¹⁸⁹Pb in the i13/2–p3/2–f5/2–p1/2 shell model with a Gaussian force, spin 1/2

¹⁸⁹Pb is modelled as seven neutrons outside an inert ¹⁸²Pb core, in the finite basis of the orbits 0i13/2, 2p3/2, 1f5/2 and 2p1/2 at ε = 0, 0.7, 1 and 1.6 MeV. They interact only through the force v exp(−r₁₂²/(0.8 b)²), for oscillator orbitals of length b, with v = −40 MeV in spin singlets and 8 MeV in triplets. Bound E, the lowest of the 615 levels with spin I = 1/2 and either parity.

Bounds are rounded outwards (lower ones down, upper ones up). Gaps come from the printed numbers, and each set of other percentages is rounded to sum to 100%, counting any unlisted rest.

Some diagonal elements of the interaction V, in MeV:
i13/2–i13/2, J = 0, 2, 4, 6, 8, 10, 12: −1.13, −0.48, −0.23, −0.14, −0.09, −0.05, −0.03
i13/2–p3/2, J = 5…8: −0.34, 0.02, −0.12, 0.08
i13/2–f5/2, J = 4…9: 0.14, 0.01, 0.02, −0.10, −0.01, −0.44
p3/2–p3/2, J = 0, 2: −1.04, −0.25
p3/2–f5/2, J = 1…4: 0.14, −0.03, −0.0007, −0.40
f5/2–f5/2, J = 0, 2, 4: −0.75, −0.23, −0.08
Between J = 0 pairs in i13/2, p3/2, f5/2, p1/2, V ≈ [−1.13, −0.29, −0.53, −0.22; −0.29, −1.04, −0.44, −0.81; −0.53, −0.44, −0.75, −0.29; −0.22, −0.81, −0.29, −0.46].

Average over all determinants of (i13/2)⁷. Pair counts times means of the unrounded V are 21·(−0.1195) for i13/2–i13/2. With Σε = 0, this centroid, taken without regard to spin, is −2.51.

H is the sum over 21 pairs of V + (ε₁ + ε₂)/6, whose lowest eigenvalues are at least −1.937 (J = 0⁺), −0.923 (J = 2⁺), −0.849 (J = 0⁺) and −0.431 (J = 2⁺). So E ≥ 21·(−1.937) ≥ −40.68. By Sasaki's bound one pair state holds at most (7 − 1)/2 = 3 pairs, so filling the multiplets gives E ≥ 3·(−1.937) + 15·(−0.923) + 3·(−0.849) ≥ −22.21.

Minimizing ⟨H⟩ over two-body density matrices that obey necessary conditions gives a lower bound. Coupled to good angular momentum, the matrix has 67 entries, with ⟨I²⟩ = 3/4. D, Q and G require ⟨O†O⟩ ≥ 0 for O = aa, a†a† and a†a, and T1 and T2 require ⟨O†O + OO†⟩ ≥ 0 for a†a†a† and a†a†a, in blocks labelled by the rank and parity of O. Where a row's optimum clearly violates a block not yet imposed, one is named.
conditions | blocks, largest size | E ≥ | gap | violated eigenvalue | time
D | 15, 6 | −32.48 | 3193% | G(1⁺): −4.1 | 30 ms
DQ | 30, 6 | −31.03 | 3034% | G(1⁺): −2.5 | 50 ms
DG | 35, 9 | −5.41 | 219% | T2(11/2⁺): −0.088 | 70 ms
DQG | 50, 9 | −5.41 | 219% | T2(11/2⁺): −0.088 | 0.1 s
+T1 | 80, 16 | −5.41 | 219% | T2(11/2⁺): −0.088 | 0.2 s
+T2 | 115, 50 | −5.37 | 214% | – | 2 s
From above, diagonalization in the better parity sector (17,855 states, 8 s) gives −3.42. So −5.37 ≤ E ≤ −3.42 MeV, with the lower bound from the +T2 row, whose own certificate isn't printed. Gaps to that upper bound are shares of 0.91 MeV, the trial state's gain below the centroid.

In the trial state, the DQG certificate's squares make up its gap of 1.99 MeV (G 96%, D 4%). Of its 20 G blocks, these matter most. Listed, from unrounded values, are the lowest eigenvalue at the DQ optimum, the MeV lost if the block is dropped, its squares' value in the trial state, and the main transitions in its leading square.
block | eigenvalue | loss | value | transitions
(1⁺) | −2.50 | 4.2 | 0.62 | 22% i13/2→i13/2, 21% p3/2→p3/2, 17% f5/2→f5/2
(3⁺) | −2.50 | 0.27 | 0.26 | 53% i13/2→i13/2, 22% p3/2→p3/2, 8% p1/2→f5/2
(9⁺) | −0.21 | 0.13 | 0.05 | 100% i13/2→i13/2
(4⁻) | −0.57 | 0.10 | 0.06 | 87% f5/2→i13/2, 13% i13/2→f5/2
(5⁻) | −0.72 | 0.061 | 0.06 | 49% p3/2→i13/2, 35% f5/2→i13/2, 12% i13/2→p3/2
(5⁺) | −1.43 | 0.046 | 0.06 | 91% i13/2→i13/2, 9% f5/2→f5/2
(6⁻) | −0.72 | 0.035 | 0.14 | 41% p1/2→i13/2, 27% f5/2→i13/2, 17% p3/2→i13/2
(7⁻) | −0.72 | 0.026 | 0.16 | 40% p1/2→i13/2, 34% f5/2→i13/2, 11% p3/2→i13/2

The orbits' occupations (uncertified), and the number of pairs in the fullest J = 0 state:
optimum | i13/2 | p3/2 | f5/2 | p1/2 | pairs
DQ | 2.28 | 2.00 | 1.72 | 1.00 | 16.68
DQG | 5.80 | 0.59 | 0.47 | 0.13 | 2.50
+T1 | 5.80 | 0.59 | 0.47 | 0.13 | 2.50
+T2 | 5.86 | 0.56 | 0.47 | 0.11 | 2.57
diagonalization | 5.26 | 0.58 | 0.43 | 0.73 | 2.01

The lowest level of each of these spins, with the same H, has these two lower bounds and upper bound:
I | DQG | +T2 | E ≤
1/2 | −5.41 | −5.37 | −3.42
3/2 | −5.40 | −5.36 | −4.09
5/2 | −5.39 | −5.33 | −3.97
7/2 | −5.37 | −5.30 | −3.66
9/2 | −5.35 | −5.26 | −3.85
11/2 | −5.32 | −5.21 | −4.02
13/2 | −5.29 | −5.14 | −4.65
These figures can't order I = 1/2, 3/2, 5/2, 7/2, 9/2 or 11/2 against I = 13/2.